Certifying the spin gap of o-terphenyl in the Hubbard model

The molecule is C₁₈H₁₄, with the SMILES c1ccc(-c2ccccc2-c2ccccc2)cc1. Its 18 carbons, numbered in that order, have one π orbital each, and the 20 bonds are 1–2–…–16, 17–18, 1–18, 4–17, 5–10 and 11–16. The Hamiltonian is H = −Σ tᵢⱼhᵢⱼ + U Σ nᵢ↑nᵢ↓, where hᵢⱼ = Σσ (c†ᵢσ cⱼσ + h.c.) hops along a bond. The hopping tᵢⱼ is 0.9 on 4–5 and 10–11, and 1 on the other bonds, with U = 1.

For 18 π electrons in this finite lattice model, E(M) is the lowest energy with Sᶻ = M, that is, with total spin at least M. Is the ground state a singlet, and by what margin?

Bounds are rounded outwards (lower ones down, upper ones up). Gaps and percentages come from the rounded numbers.

The Hückel levels are ±2.339, ±2.064, ±1.864, ±1.310, ±1.257, ±1 (twice), ±0.837 and ±0.645, so 18 free electrons close a shell below a gap of 1.290. Atoms 1, 3, 5, 7, 9, 11, 13, 15 and 17 form one sublattice, against nine in the other, so Lieb's theorem gives S = 0, but not the size of the gap.

Free electrons have −24.63 at M = 0 and −23.34 at M = 1. With the interaction, matrix-product states of bond dimension 200 give E(0) ≤ −20.424 and E(1) ≤ −19.234.

The trial states suggest Δ = E(1) − E(0) ≈ 1.190, but a positive lower bound on Δ needs a lower bound on E(1) above −20.424. We minimize ⟨H⟩ over moments for which ⟨A†B⟩ is a positive semidefinite matrix, and verify the dual solution in interval arithmetic. The sector enters as ⟨A†Z⟩ = 0 for Z = Σnᵢ − 18 and, for M = 1, the total Sᶻ − 1. Moments are averaged over particle–hole conjugation and the eight permutations of the atoms that preserve H. Rung 0 draws A and B from 1, cᵢσ, nᵢ, nᵢ↑nᵢ↓, cᵢ↑cᵢ↓ and the spins Sᵢ, and each later rung adds a family, all together with adjoints, spin-rotated images and i ↔ j.

rung | added | moments | seconds | E(0) ≥ | E(1) ≥ | Δ ≥ | Δ ≤
0 | – | 244 and 421 | 0.4 | −24.633 | −23.344 | −2.920 | 5.399
1 | nᵢ↓cᵢ↑ on the 18 atoms | 317 and 568 | 0.6 | −20.610 | −19.718 | 0.706 | 1.376
2 | Sᶻᵢcⱼ↑ + S⁻ᵢcⱼ↓ on the 20 bonds | 595 and 1147 | 2.9 | −20.511 | −19.466 | 0.958 | 1.277
3 | Sᶻᵢcₖ↑ + S⁻ᵢcₖ↓ on the 26 pairs i, k two bonds apart | 1236 and 2465 | 20 | −20.481 | −19.429 | 0.995 | 1.247
4 | c†ᵢσ cⱼσ′ and cᵢσ cⱼσ′ on the 20 bonds | 1598 and 3250 | 37 | −20.478 | −19.422 | 1.002 | 1.244

Rung 1 is the first to prove Δ > 0, and the last bracket is 20% as wide as the expected gap. So the ground state is a singlet, and these bounds put every other spin at least 1.002 higher. The differences of each rung's two lower bounds, 0.892, 1.045, 1.052 and 1.056 from rung 1 on, are only estimates. At rung 2, a rotation-invariant mixture with only ⟨S²⟩ ≥ 2 has 595 moments and gives E(1) ≥ −20.511, a loss of 1.045.

Some uncertified moments at rung 4, beside the symmetry-averaged trial states', are:

moment | M = 0, optimum | M = 0, trial | M = 1, optimum | M = 1, trial
⟨Sᶻ₁⟩ | 0.000 | 0.000 | 0.089 | 0.098
⟨Sᶻ₂⟩ | 0.000 | 0.000 | 0.011 | −0.003
⟨Sᶻ₃⟩ | 0.000 | 0.000 | 0.061 | 0.063
⟨Sᶻ₄⟩ | 0.000 | 0.000 | 0.054 | 0.054
⟨Sᶻ₅⟩ | 0.000 | 0.000 | 0.104 | 0.135
⟨Sᶻ₆⟩ | 0.000 | 0.000 | 0.031 | 0.002
⟨Sᶻ₇⟩ | 0.000 | 0.000 | 0.079 | 0.090
⟨h₁₂⟩ | 1.302 | 1.305 | 1.196 | 1.196
⟨h₂₃⟩ | 1.331 | 1.333 | 1.375 | 1.414
⟨h₃₄⟩ | 1.232 | 1.237 | 1.040 | 1.014
⟨h₄₅⟩ | 0.689 | 0.680 | 0.959 | 1.016
⟨h₅₆⟩ | 1.247 | 1.251 | 1.110 | 1.097
⟨h₅,₁₀⟩ | 1.162 | 1.169 | 0.800 | 0.681
⟨h₆₇⟩ | 1.323 | 1.325 | 1.348 | 1.432
⟨h₇₈⟩ | 1.289 | 1.293 | 1.060 | 0.956

For other values of U the first rungs give these lower bounds on Δ.

U | E(0) ≤ | E(1) ≤ | difference | rung 1 | rung 2 | rung 3
2 | −16.813 | −15.785 | 1.028 | −0.075 | 0.505 | 0.586
4 | −11.460 | −10.837 | 0.623 | −1.216 | −0.351 | −0.077
8 | −6.404 | −6.140 | 0.264 | −1.599 | −0.749 | −0.327
16 | −3.314 | −3.189 | 0.125 | −1.051 | −0.507 | −0.172